Relaxation rate of a kinetically constrained three-state chain

In equilibrium the sites of an infinite chain independently hold 0, 1 or 2, with probabilities 1/4, 1/2 and 1/4. Site i is redrawn at rate 1 in the surroundings 0·1, 1·1, 1·2, 2·0, 2·1, 2·2 and at rate 2 in the surroundings 0·0, 0·2 (the dot is site i), and is frozen otherwise. Bound the generator's gap Δ.

All bounds are rounded outwards (lower ones down, upper ones up). The percentage width comes from the printed bounds, as does the percentage after “at least”, which is rounded down.

Minus the generator is H = Σhᵢ, where hᵢ = g(1 − average over site i), and the rate g depends on the context, which is written with a dot for that site. A site with 1 on its right is always mobile, so that string can spread to free any site, and only constants are invariant.

On 2 free sites (in parentheses) between fixed ones, the slowest blocks of H are
1(00,01,02,11,12,20,21,22)0: [[6,−4,−2,0,0,0,0,0], [−2,7,−2,−2,0,0,−1,0], [−2,−4,9,0,−2,0,0,−1], [0,−1,0,2,0,0,−1,0], [0,0,−1,0,2,0,0,−1], [0,0,0,0,0,3,−2,−1], [0,−1,0,−2,0,−1,5,−1], [0,0,−1,0,−2,−1,−2,6]]/4, characteristic polynomial x(4x − 3)(4x³ − 17x² + 21x − 7)(4x³ − 20x² + 27x − 7), eigenvalues 0, 0.338, 0.538, 3/4, 1.42, …
2(00,01,02,10,11,12,20,21,22)0: [[9,−4,−2,−2,0,0,−1,0,0], [−2,7,−2,0,−2,0,0,−1,0], [−2,−4,9,0,0,−2,0,0,−1], [−1,0,0,2,0,0,−1,0,0], [0,−1,0,0,2,0,0,−1,0], [0,0,−1,0,0,2,0,0,−1], [−1,0,0,−2,0,0,6,−2,−1], [0,−1,0,0,−2,0,−1,5,−1], [0,0,−1,0,0,−2,−1,−2,6]]/4, characteristic polynomial x(x − 1)²(4x³ − 20x² + 27x − 7)², eigenvalues 0, 0.338 (×2), 1 (×2), 1.82 (×2), 2.84 (×2)

A short certificate, checked exactly, is M = 0.58{h₁,h₂} + 0.42{h₂,h₃} + {h₁,h₃} + ΣᵢΣ_P aᵢ(P) g(P) Pᵢ ≥ 0, where h = Σg(P) P, with one projector P for each context:
context | g | a₁, a₂, a₃ | g − Σa
0·0 | 2 | −0.13, 1.35, 0.55 | 0.23
0·1 | 1 | 0.37, 0.17, 0.23 | 0.23
0·2 | 2 | 0.55, 0.7, 0.52 | 0.23
1·1 | 1 | 0.36, 0.4, 0.01 | 0.23
1·2 | 1 | 0.44, 0.38, −0.05 | 0.23
2·0 | 1 | −0.29, 0.6, 0.46 | 0.23
2·1 | 1 | 0.37, 0.31, 0.09 | 0.23
2·2 | 1 | 0.44, 0.15, 0.18 | 0.23
The anticommutators have total weight 1 at each distance up to 2, as in H², and farther terms commute and have products ≥ 0. So the translates of M add up to at most H² − 0.23H, and Δ ≥ 0.23.

Upper bounds. A test function Σₓe^(ikx)uₓ gives Δ ≤ f/S, its Dirichlet form over its variance, per site. Below, [w] is 1 where the string w occurs and 0 elsewhere. For u = [10] at k = π, f sums probability × rate × |change|² over one direction of each move that contributes: 0(1→0)0 1/32 × 1/2 × 1; 0(2→1)0 1/64 × 1 × 1; 1(1→0)1 1/8 × 1/4 × 1; 1(1→0)2 1/16 × 1/4 × 1; 1(2→0)1 1/16 × 1/4 × 1; 1(2→0)2 1/32 × 1/4 × 1; 2(1→0)0 1/32 × 1/4 × 1; 2(2→1)0 1/64 × 1/2 × 1. S is the Fourier sum of the covariances at all distances. The best few distinct bounds from each length of string, with k the best multiple of π/2 or π/3 for each u:
u | mean | covariance at distance 0, 1, … | k | S | f | Δ ≤
[0] | 1/4 | 3/16 | 0 | 3/16 | 3/16 | 1
[10] | 1/8 | 7/64, −1/64 | π | 9/64 | 15/128 | 5/6
[11] | 1/4 | 3/16, 1/16 | 0 | 5/16 | 11/32 | 11/10
[110] | 1/16 | 15/256, −1/256, −1/256 | π | 15/256 | 15/256 | 1
[120] | 1/32 | 31/1024, −1/1024, −1/1024 | π | 31/1024 | 21/512 | 42/31
Optimizing u on 1, 2, 3, 4, 5 sites (2, 6, 18, 54, 162 parameters, 0.1 s) gives Δ ≤ 1, 0.731, 0.565, 0.5469, 0.5459 at k = 0, π, π, π, π.

Lower bounds. Let εₘ be the least nonzero level of m consecutive terms with the worst fixed boundary. Terms more than 1 apart commute, so their products are ≥ 0, and ‖h‖ ≤ 2. Squaring the block and adding its translates, as Knabe did, then gives Δ ≥ (mεₘ − 2)/(m − 1), which no length below makes positive. More flexibly, a semidefinite program makes Σᵢⱼhᵢhⱼ/(m − |i − j|) − γΣhᵢ/m + Y⊗1 − 1⊗Y ≥ 0 on the block, where Y acts on the excited states of m − 1 terms, within each class of strings that they connect. Over all translates Y cancels and only distant products are missing, so H² ≥ γH and Δ ≥ γ.
m | largest matrix | εₘ ≥ | that boundary | unknowns in Y | γ | seconds
2 | 9 | 0.3382 | 1…0 | 24 | fails (≈ −0.19) | 0.02
3 | 27 | 0.1745 | 1…0 | 316 | 0.462 | 0.1
4 | 81 | 0.1916 | 1…0 | 3159 | 0.5436 | 6
5 | 243 | 0.1931 | 1…0 | – | not run | 0.2

What mattered at m = 3. Each version of that inequality is limited by a worst block state (uncertified), whose products at distance 0, 1, … add up to about the best γ, in units of its energy. With Y = 0 it has 24, 49, 27% of its energy on successive terms, whereas Y forces equal shares.
version | % of its energy in the leading contexts | products by distance | γ
Y = 0 | 0·0: 33, 2·0: 33, 1·1: 22, 1·2: 5, the rest: 7 | 1.343, −1.753, 0.039 | none
no products beyond distance 1 | 1·1: 23, 0·0: 19, 2·0: 17, 0·1: 14, the rest: 27 | 1.235, −1.000 | 0.234
full | 1·1: 30, 1·2: 21, 0·1: 15, 2·0: 13, the rest: 21 | 1.126, −0.780, 0.117 | 0.462

So 0.5436 ≤ Δ ≤ 0.5459, a width of 0.42% of the upper bound. The level ε₅ ≤ 0.1932, with <1, 1, 31, 47, 21% of its energy on successive terms, lies at least 64% below Δ: the ends put it inside the bulk gap.